An off-centre donor in a parabolic dot

The confinement has ω_x = 0.1, ω_y = 0.1 and ω_z = 0.1. In effective atomic units and without spin, H = ½p² + 0.005x² + 0.005y² + 0.005(z − 3)² − 1/r. Enclose E, the lowest level with L_z = m = 1, in the 3D continuum.

Bounds, including intermediate ones, are rounded outwards (lower ones down, upper ones up). Gaps and percentages come from the printed numbers.

Expanded, H = H₀ − 1/r with H₀ = ½p² + 0.005ρ² + 0.005z² − 0.03z + 0.045, where ρ² = x² + y². Its transverse frequency is 0.1. Its spectrum in the sector starts at E₀ = 2·0.1 + 0.5·0.1 = 0.25.

Dropping the harmonic terms leaves the Coulomb level n = 2, so E ≥ −1/8. The tangent 0.005ρ² ≥ 0.0526 − 0.13875/ρ² turns |m| = 1 into 0.85 and n into 1.85, so dropping the well in z, E ≥ −0.0935. Giving 0.36p² to the attraction puts its level n = 2 at −0.125/0.72. Then H₀ − 0.36p² starts at 0.25·√0.28 ≥ 0.1322. Together, E ≥ −0.0415. From above, the trial function r e^(−λr) with nℓ = 2p has ⟨H⟩ = 0.5λ² − 0.5λ + 0.045 + 0.0375/λ², and λ = 0.71 gives E ≤ 0.0165.

To prove E ≥ ε, show that H − ε has no negative eigenvalue. For a share t of the kinetic energy, write H − ε = [t(p² + λ²)/2 − 1/r] + W. The bracket is diagonal in the Sturmians, which are Coulomb functions with the common exponent λ and ⟨1/r⟩ = 1. Its entries are tλn − 1, with n = radial nodes + ℓ + 1, so only the first few are negative. If W ≥ 0, then W ≥ WP(PWP)⁻¹PW for any projector P (Aronszajn), and with P on a few Sturmians that leaves a finite matrix. For one function φ, with w = ⟨s, Wφ⟩ on each Sturmian s, the determinant changes sign, so that one negative eigenvalue is lifted, if ⟨φ, Wφ⟩ + Σw²/(tλn − 1) < 0. Sturmians left out of a table have w = 0.

Take t = 0.55, λ = 0.8 and ε = −0.0084. Then H₀ − 0.275p² starts at 0.25·√0.45 ≥ 0.16770. That is at least ε + tλ²/2 = 0.1676, so W ≥ 0. For the single Sturmian φ with nℓ = 2p,
  Wφ = [0.72/r − 0.2666 + 0.005ρ² + 0.005z² − 0.03z]φ.
The table has each operator's element between s and φ at λ = 1. By scaling, w is their sum with the weights −0.2666/0.8 = −0.33325, 0.005/0.8³ ≈ 0.0097656, 0.005/0.8³ ≈ 0.0097656 and −0.03/0.8² = −0.046875, plus 0.72 for s = φ.
s (nℓ) | overlap | ρ² | z² | z | w | tλn − 1 | w²/(tλn − 1)
2p | 2 | 12 | 3 | 0 | 0.2000 | −0.12 | −0.3333
3p | −1 | −18 | −9/2 | 0 | 0.1135 | 0.32 | 0.04026
3d | 0 | 0 | 0 | 3 | −0.1406 | 0.32 | 0.06178
4p | 0 | 18√10/5 | 9√10/10 | 0 | 0.1390 | 0.76 | 0.02542
4d | 0 | 0 | 0 | −√6/2 | 0.05741 | 0.76 | 0.004337
4f | 0 | −8√15/5 | 8√15/5 | 0 | 0 | 0.76 | 0
5p | 0 | −6√5/5 | −3√5/10 | 0 | −0.03275 | 1.2 | 8.9e-4
5f | 0 | 2√30/5 | −2√30/5 | 0 | 0 | 1.2 | 0
The last column and ⟨φ, Wφ⟩ = 0.2000 add up to −6.1e-4 < 0. That lifts the bracket's only negative entry, so E ≥ −0.0084.

A mixture φ = Σ c·s does better, at t = 0.54, λ = 0.8 and ε = −0.005. Then H₀ − 0.27p² starts at 0.25·√0.46 ≥ 0.16955. That covers ε + tλ²/2 = 0.1678. With ⟨X⟩ for ⟨s, Xφ⟩ at λ = 0.8,
  w = ⟨s, Wφ⟩ = 0.368·n·c − 0.27⟨1⟩ + 0.005⟨ρ²⟩ + 0.005⟨z²⟩ − 0.03⟨z⟩.
s (nℓ) | c | ⟨1⟩ | ⟨ρ²⟩ | ⟨z²⟩ | ⟨z⟩ | w | tλn − 1 | w²/(tλn − 1)
2p | 15 | 40.000 | 399.64 | 99.910 | 9.3750 | 2.4565 | −0.136 | −44.371
3p | −2 | −24.2736 | −603.670 | −150.917 | −14.0625 | 0.99481 | 0.296 | 3.3434
3d | 2 | 7.5000 | 93.750 | 70.313 | 79.928 | −1.3945 | 0.296 | 6.5697
4p | −1 | −1.0472 | 321.49 | 80.374 | 8.8939 | 0.55325 | 0.728 | 0.42045
4d | 0 | −3.06186 | −114.820 | −86.1149 | −33.3179 | 0.82156 | 0.728 | 0.92714
4f | 0 | 0 | −203.79 | 203.79 | 19.365 | −0.58095 | 0.728 | 0.46360
5p | 0 | 2.65165 | 44.2016 | 11.0504 | −2.09631 | −0.37680 | 1.16 | 0.122
5d | 0 | 0 | 61.374 | 46.030 | −8.6897 | 0.79771 | 1.16 | 0.54857
5f | 0 | 0 | 49.669 | −49.669 | −6.8465 | 0.20540 | 1.16 | 0.0364
6p | 0 | 0 | −103.81 | −25.953 | 0 | −0.64882 | 1.592 | 0.264
6d | 0 | 0 | −12.528 | −9.3959 | 5.5463 | −0.27601 | 1.592 | 0.0479
7p | 0 | 0 | 27.732 | 6.9329 | 0 | 0.17332 | 2.024 | 0.0148
Here Σ cw = 31.52 and the last column sums to −31.61. Their total is negative, so E ≥ −0.005.

Now P takes all Sturmians with n ≤ N. The upper bound is Rayleigh–Ritz's in the same shells, with its own λ, and both are checked in interval arithmetic.
N | functions | λ | t | lower | upper | gap/binding | seconds, given λ
2 | 1 | 0.8 | 0.55 | −0.0084 | 0.017 | 0.10 | 0.02
3 | 3 | 1 | 0.399 | −0.0059 | 0.0011 | 0.028 | 0.03
4 | 6 | 0.8 | 0.542 | −0.00465 | −0.0030 | 0.0065 | 0.04
6 | 15 | 1 | 0.3968 | −0.004251 | −0.004175 | 3.0e-4 | 0.03
8 | 28 | 1 | 0.3967 | −0.0042226 | −0.0042186 | 1.6e-5 | 0.04
11 | 55 | 1.2 | 0.2969 | −0.004220623 | −0.004220553 | 2.8e-7 | 0.06
The binding energy obeys 0.254220553 ≤ E₀ − E ≤ 0.254220623, and relative gaps use its lower end. The earlier lower bounds fall short of the best upper one by 48% (free atom), 35% (tangent), 15% (shared kinetic energy), 1.6% (one-function projection) and 0.31% (mixture). For a host like InAs (mass 0.023, permittivity 15) the energy unit is 2.78 meV, so this level lies about 0.707 meV below E₀.

Perturbation theory from −1/8 adds 0.195 at first order, and −0.264 (ℓ = 1) and −0.0702 (ℓ = 2) at second order. Its total, −0.264, is below the best lower bound by 102% of the binding energy.

Keeping only the lowest angular momenta, at N = 8 and the same λ, with t searched afresh:
max ℓ | its weight in ψ at N = 11 (uncertified) | lower | upper
1 | 0.9148 | −0.0086 | 0.011
2 | 0.0805 | −0.00433 | −0.0029
3 | 0.0045 | −0.0042260 | −0.004143
4 | 1.9e-4 | −0.0042227 | −0.0042152
5 | 6.6e-6 | −0.0042226 | −0.0042185

The best Ritz function's moments (uncertified), with the first trial's in brackets, are ⟨1/r⟩ ≈ 0.323 (0.355), ⟨ρ²⟩ ≈ 11.6 (11.9), ⟨z²⟩ ≈ 4.27 (2.98) and ⟨z⟩ ≈ 1.03 (0).

Varying the offset, which leaves E₀ the same:
offset | binding at least | at most
0.3 | 0.28427 | 0.28428
1.8 | 0.27346 | 0.27347
3 | 0.25422 | 0.25423
3.9 | 0.23432 | 0.23433

The sector's lowest level of H + gz is concave in g, and its slope is the mean ⟨z⟩. So the chords between lower bounds at ±g and E ≤ −0.004220553 enclose that mean.
g | lower at g | lower at −g | mean ≥ | ≤
0.009 | 0.003447369 | −0.015376156 | 0.85 | 1.24
0.0009 | −0.003308493 | −0.005167286 | 1.013 | 1.052
0.00009 | −0.004127869 | −0.004313727 | 1.0298 | 1.0353